Exactly solvable pieces for the SU(3) Heisenberg model on the Kekulé honeycomb lattice, J = (1, 2/3)

SU(3) spins, each with three colours, sit on the infinite Kekulé honeycomb lattice. Its 2D cell has six sites (A1 to A6), and A6(0,−1) is A6 shifted by (0,−1) cells. Each cell's nine bonds form two symmetry classes:
class 1, J₁ = 1: A1–A2, A1–A4, A2–A3, A3–A6, A4–A5, A5–A6 (making hexagons)
class 2, J₂ = 2/3: A1–A6(0,−1), A2–A5(1,−1), A3–A4(1,0) (making dimers)
H = Σ J Pᵢⱼ counts each bond once, and Pᵢⱼ swaps two sites' colours. Bound the ground-state energy per site, e.

Decimal bounds are rounded outwards (lower ones down, upper ones up). Gaps and percentages come from the printed numbers.

Let pₖ be the mean of ⟨P⟩ over class k. The classes have 1 and 1/2 bonds per site, so e = p₁ + (1/3)p₂. An operator inequality on a small piece, averaged over its symmetry copies, constrains p₁ and p₂ in any state. Minimizing e under such constraints gives a lower bound. A piece's sites are numbered as listed. The sum C of all swaps within a set equals Σ (column − row) over the boxes of its Young diagram, which has at most three rows, and subsets' diagrams combine by the Littlewood–Richardson rule. Diagrams are given by row lengths, in the order of the C terms.

Single bonds allow −1 ≤ p₁, p₂ ≤ 1, so e ≥ −4/3, with the optimum p = (−1, −1).

Stars.
(a) On the three-arm star {A1, A2, A4, A6(0,−1)}, P₁₂+P₁₃+P₁₄ = C(1…4) − C(2…4) has minimum −2, at [2,1,1] [2,1] (C = −2, 0), and next −1, at [3,1] [3] (C = 2, 3). Its bonds 1–2, 1–3 (class 1) and 1–4 (class 2) give 2p₁ + p₂ ≥ −2, which the last optimum's −3 violates.
By p₁ ≥ −1 and (a), e = (1/3)p₁ + (1/3)(2p₁ + p₂) ≥ −1/3 − 2/3 = −1, now at p = (−1, 0).

Trial states give upper bounds.
A group of n sites, antisymmetrized in n colours, has P = −1 inside. Between groups of n and m sites with s colours in common, ⟨P⟩ = s/(nm).
Colour {A1, A2} with 1,2, {A3, A6} with 2,3 and {A4, A5} with 1,3, and repeat in every cell. Then p₁ = (3 × (−1) + 3 × 1/4)/6 = −3/8 and p₂ = 1/4, so e ≤ −7/24 < −0.2916.
Colour {A1, A2, A3} with 1,2,3 and {A4, A5, A6} with 1,2,3, and repeat in every cell. Then p₁ = (4 × (−1) + 2 × 1/3)/6 = −5/9 and p₂ = 1/3, so e ≤ −4/9 < −0.4444.
Random colours have e = 4/9, and the second state gains 8/9 on that.

Each row keeps the pieces above it, except in the last column. Gaps run from the exact fractions above to the −4/9 of the second state, relative to that gain.
pieces added | inequalities kept for these pieces (the strongest for each left side) | e ≥ | gap | e ≥ from these and single bonds
single bonds | 4 | −1.3334 | 100% | −1.3334
stars | 3 | −1.0000 | 63% | −1.0000
Of the inequalities kept in all rows together, two aren't printed above, as no bound in the table needs them.

So −1.0000 ≤ e ≤ −0.4444. The second state leaves slack 4/9 in p₁ ≥ −1 and 11/9 in (a). Multiplied by 1/3 and 1/3, that is 27% and 73% of the gap of 5/9. With e ≤ −4/9, the inequalities above force p₁ ≤ −0.111. Separable pairs have p₁ ≥ 0, so there are entangled bonds in class 1.

Varying J₂ alone needs no new inequality. The bound is then a broken line:
J₂ | optimal p | e ≥
0 to 1 | (−1, 0) | −1
1 to 2 | (−1/2, −1) | −1/2 − (1/2)J₂